Sums of squares for the gap of a 6-state chain with a matrix-product ground state

On an infinite chain with the states |0⟩, |1⟩, |2⟩, |3⟩, |4⟩, |5⟩, Ω has amplitudes ⋯A(s₁)A(s₂)⋯, where
A(0) = [[0,0,0], [1,0,0], [0,−1,0]]
A(1) = [[2,0,0], [0,2,0], [0,0,−1]]
A(2) = [[0,0,0], [0,0,0], [1,0,0]]
A(3) = [[0,2,0], [0,0,−1], [0,0,0]]
A(4) = [[1,0,0], [0,−1,0], [0,0,3]]
A(5) = [[0,2,0], [0,0,1], [0,0,0]]
In H = Σhᵢ, each h projects 2 adjacent sites on the kernel of their density matrix in Ω. Bound the bulk gap Δ.

All bounds are rounded outwards (lower ones down, upper ones up). The percentage width comes from the printed bounds, as does the factor after “at least”, which is rounded down.

The entries of A(s₁)A(s₂) give the 2-site states that occur in Ω:
(1,1): 4|11⟩ + 2|14⟩ + 2|30⟩ + 2|41⟩ + |44⟩ + 2|50⟩
(1,2): 4|13⟩ + 4|15⟩ + 4|31⟩ − 2|34⟩ + 2|43⟩ + 2|45⟩ + 4|51⟩ − 2|54⟩
(1,3): −2|33⟩ + 2|35⟩ − 2|53⟩ + 2|55⟩
(2,1): 2|01⟩ + |04⟩ + 2|10⟩ − |32⟩ − |40⟩ + |52⟩
(2,2): 2|03⟩ + 2|05⟩ + 4|11⟩ − 2|14⟩ + |30⟩ − 2|41⟩ + |44⟩ − |50⟩
(2,3): −2|13⟩ + 2|15⟩ + |31⟩ − 3|34⟩ + |43⟩ − |45⟩ − |51⟩ + 3|54⟩
(3,1): −|00⟩ − |12⟩ + 2|21⟩ + |24⟩ + 3|42⟩
(3,2): −2|01⟩ + |04⟩ + |10⟩ + 2|23⟩ + 2|25⟩ − 3|40⟩
(3,3): |03⟩ − |05⟩ + |11⟩ − 3|14⟩ − 3|41⟩ + 9|44⟩
They span 9 of 36 dimensions. Products of length 2 span all 3×3 matrices and 3 sites have exactly 9 zero-energy states. So on any longer stretch those differ only by their end indices, and Ω is the infinite chain's only one. The range of h, split into the parts P that it does not mix, is the orthogonal complement, spanned by these vectors:
P₁: |02⟩
P₂: |20⟩
P₃: |22⟩
P₄: |00⟩ − |12⟩; |00⟩ + |24⟩; |00⟩ − |21⟩ + |42⟩; |12⟩ + |21⟩ − |24⟩
P₅: |23⟩ − |25⟩; |32⟩ + |52⟩; |04⟩ − |10⟩ − |32⟩; |04⟩ + |23⟩ + |40⟩; |01⟩ − |10⟩ + |32⟩ − |40⟩; |01⟩ − |04⟩ − |10⟩ + |23⟩ + |25⟩ − |32⟩
P₆: |14⟩ − |41⟩; |03⟩ − |11⟩ + 2|30⟩; |03⟩ + |05⟩ − 2|30⟩ + 2|50⟩; 4|03⟩ − 2|05⟩ + |14⟩ − |30⟩ + |41⟩ − |50⟩; |03⟩ + 3|05⟩ − |11⟩ + 2|14⟩ + 3|41⟩ + 2|44⟩ − 4|50⟩
P₇: |13⟩ − |43⟩ + |54⟩; |15⟩ + |34⟩ − |45⟩; |13⟩ + |15⟩ − |31⟩ − |51⟩; |13⟩ − |15⟩ − |34⟩ − |45⟩; |13⟩ − |15⟩ + |43⟩ + |54⟩; |31⟩ − |43⟩ + |45⟩ − |51⟩
P₈: |33⟩ + |35⟩; |33⟩ − |53⟩; |33⟩ + |55⟩

The transfer map E(X) = ΣA(s)XA(s)ᵀ is [[5,8,0], [1,5,2], [1,1,10]] on X₁₁,X₂₂,X₃₃, [[3,0], [−1,−5]] on X₁₂,X₂₃ (likewise transposed) and 1 on X₁₃ (likewise transposed). From (x + 5)²(x − 1)²(x − 3)²(x − 11)(x² − 9x + 16) = 0 its top eigenvalue is λ = 11, with left eigenvector L = diag(1, 2, 4) and right R = diag(4, 3, 7). The next in modulus is 6.562, so the correlation length is 1.94.

One site has density matrix [[10,0,0,0,0,0], [0,34,0,0,−44,0], [0,0,8,0,0,0], [0,0,0,13,0,−1], [0,−44,0,0,131,0], [0,0,0,−1,0,13]]/209. A single mode Σₓe^(ikx)(Oₓ − ⟨O⟩)Ω is orthogonal to Ω, so Δ is at most its energy f/S, where f and S are the Fourier sums over all x of ⟨O₀†HOₓ⟩ and of the connected Cₓ = ⟨O₀†Oₓ⟩. Cₓ and S come from unrounded values. The 9 best distinct bounds from the |s⟩⟨t|, with k the best multiple of π/2 or π/3 for each O:
O | ⟨O⟩ | C₀, C₁, C₂ | f | k | S | Δ ≤
|1⟩⟨1| | 34/209 | 0.136, 0.0144, 0.00944 | 0.1823 − 0.04325 cos k | 0 | 0.2130 | 0.653
|1⟩⟨4| | −4/19 | 0.582, 0.0192, 0.00977 | 0.822 − 0.274 cos k | 0 | 0.667 | 0.822
|2⟩⟨2| | 8/209 | 0.0368, −64/43681, −64/43681 | 0.04141 − (50/2299) cos k | 0 | 0.02579 | 0.763
|4⟩⟨0| | 0 | 10/209, −2/209, 0.00403 | 0.05116 + 0.002220 cos k | π | 120/1463 | 0.597
|4⟩⟨1| | −4/19 | 470/3971, 0.0192, 0.00977 | 0.1558 − 0.02155 cos k | 0 | 0.2028 | 0.662
|4⟩⟨2| | 0 | 8/209, 24/2299, 24/25289 | 0.03452 + 0.01063 cos k | 0 | 64/1045 | 0.738
|4⟩⟨3| | 0 | 13/209, −27/2299, 93/25289 | 0.06985 + 0.0003710 cos k | π | 21/209 | 0.692
|4⟩⟨4| | 131/209 | 0.234, 0.103, 0.0671 | 0.1843 − 0.03059 cos k | 0 | 0.7802 | 0.198
|4⟩⟨5| | 0 | 13/209, −27/2299, 81/25289 | 0.0698 − 0.00159 cos k | π | 145/1463 | 0.721
Optimizing a plane wave of one tensor B that replaces the A's on 1, 2 sites (45, 270 parameters, 0.2 s) gives Δ ≤ 0.0714, 0.0669 at k = 0.

Lower bounds. Let εₘ be the least nonzero level of m consecutive terms with open ends. Terms more than 1 apart commute, so their products are ≥ 0, and ‖h‖ ≤ 1. Squaring the block and adding its translates, as Knabe did, then gives Δ ≥ (mεₘ − 1)/(m − 1), which no length below makes positive. More flexibly, a semidefinite program makes Σᵢⱼhᵢhⱼ/(m − |i − j|) − γΣhᵢ/m + Y⊗1 − 1⊗Y ≥ 0 on the block, where Y acts on the excited states of m − 1 terms, within each class of strings that they connect. Over all translates Y cancels and only distant products are missing, so H² ≥ γH and Δ ≥ γ.
m | largest matrix | εₘ ≥ | unknowns in Y | γ | seconds
2 | 44 | 0.2316 | 76 | fails (≈ −0.15) | 0.1
3 | 232 | 0.2009 | 3254 | 0.0443 | 17

What mattered at m = 3. Each version of that inequality is limited by a worst block state (uncertified), whose products at distance 0, 1, … add up to about the best γ, in units of its energy. With Y = 0 it has 22, 52, 26% of its energy on successive terms, whereas Y forces equal shares.
version | % of its energy in the leading parts of h | products by distance | γ
Y = 0 | P₆: 38, P₅: 32, P₇: 26, P₄: 4, the rest: <1 | 1.000, −1.192, 0.036 | none
no products beyond distance 1 | P₅: 30, P₇: 28, P₆: 27, P₄: 14, the rest: 1 | 1.000, −1.041 | none
full | P₅: 31, P₇: 27, P₆: 24, P₄: 18, the rest: <1 | 1.0000, −0.9944, 0.0388 | 0.0443
The best trial state puts ≈0, <1, ≈0, 21, 25, 24, 30, <1% of its energy in P₁, P₂, P₃, P₄, P₅, P₆, P₇, P₈.

So 0.0443 ≤ Δ ≤ 0.0669, a width of 34% of the upper bound. The level ε₃ exceeds Δ by a factor of at least 3.0. A ring of 5 sites has gap 0.0568 (uncertified).